Bazley's bounds for two particles in a three-dimensional trap, with van der Waals repulsion

Two particles in ℝ³ have H = ½(p₁² + p₂² + r₁² + r₂²) + V in oscillator units, with V = 500/r⁶ at distance r. E is the second level with relative angular momentum 1 (as for polarized fermions) and an unexcited centre of mass.

Bounds are rounded outwards (lower ones down, upper ones up). Gaps come from the printed numbers.

Write the state as f(r) times the free r exp(−r²/4). On f, H = 4 + K + V, and means ⟨…⟩ have the weight r⁴ exp(−r²/2). Here Krᵏ = k rᵏ − k(k + 3) rᵏ⁻², so Kr² = −10 + 2r². ⟨Krᵏ⟩ = 0 gives ⟨r²⟩ = 5, ⟨r⁴⟩ = 35, ⟨r⁶⟩ = 315, ⟨r⁸⟩ = 3465 and ⟨r¹⁰⟩ = 45045.

K has eigenfunctions f₀ = 1 and f₁ = 1 − (1/5)r², at 0 and 2, and ⟨f₁²⟩ = ⟨1 − (2/5)r² + (1/25)r⁴⟩ = 1 − 2 + 7/5 = 2/5. If P projects on the first n, Schwarz's inequality gives Bazley's V ≥ P(PV⁻¹P)⁻¹P. K plus this smaller operator is an n × n matrix with all other levels untouched, so its levels are lower bounds. V⁻¹ = r⁶/500 needs
⟨f₀|r⁶|f₀⟩ = ⟨r⁶⟩ = 315
⟨f₀|r⁶|f₁⟩ = ⟨r⁶ − (1/5)r⁸⟩ = 315 − 693 = −378
⟨f₁|r⁶|f₁⟩ = ⟨r⁶ − (2/5)r⁸ + (1/25)r¹⁰⟩ = 315 − 1386 + 9009/5 = 3654/5.
Normalized, V⁻¹ ≈ [[0.6300, −1.195], [−1.195, 3.654]], which is inverted before rounding.
For n = 2, inverting and adding K gives [[4.1847, 1.3690], [1.3690, 2.7215]], with second eigenvalue 3.4531 + √(0.7316² + 1.3690²) ≈ 5.005. Merging all its eigenvalues, 1.901 and 5.005, with the untouched 4, 6, … leaves E − 4 ≥ 4.000.

Against the weight's r⁴, ⟨r⁻⁶⟩ diverges, so first-order theory gives no upper bound. Here are the bounds on E − 4, with gaps relative to V's shift of this level, about 2.54.
n | lower | below the final upper bound
2 | 4.000 | 21%
3 | 4.060 | 19%
4 | 4.207 | 13%
8 | 4.5308 | 0.40%
16 | 4.5390 | 0.073%
32 | 4.540792 | 0.0026%
Inner projections and Rayleigh–Ritz on 24 powers of r, odd ones included and the trial ones starting at r (0.26 s), give 4.5408545 ≤ E − 4 ≤ 4.5408587. Altogether 8.5408545 ≤ E ≤ 8.5408587.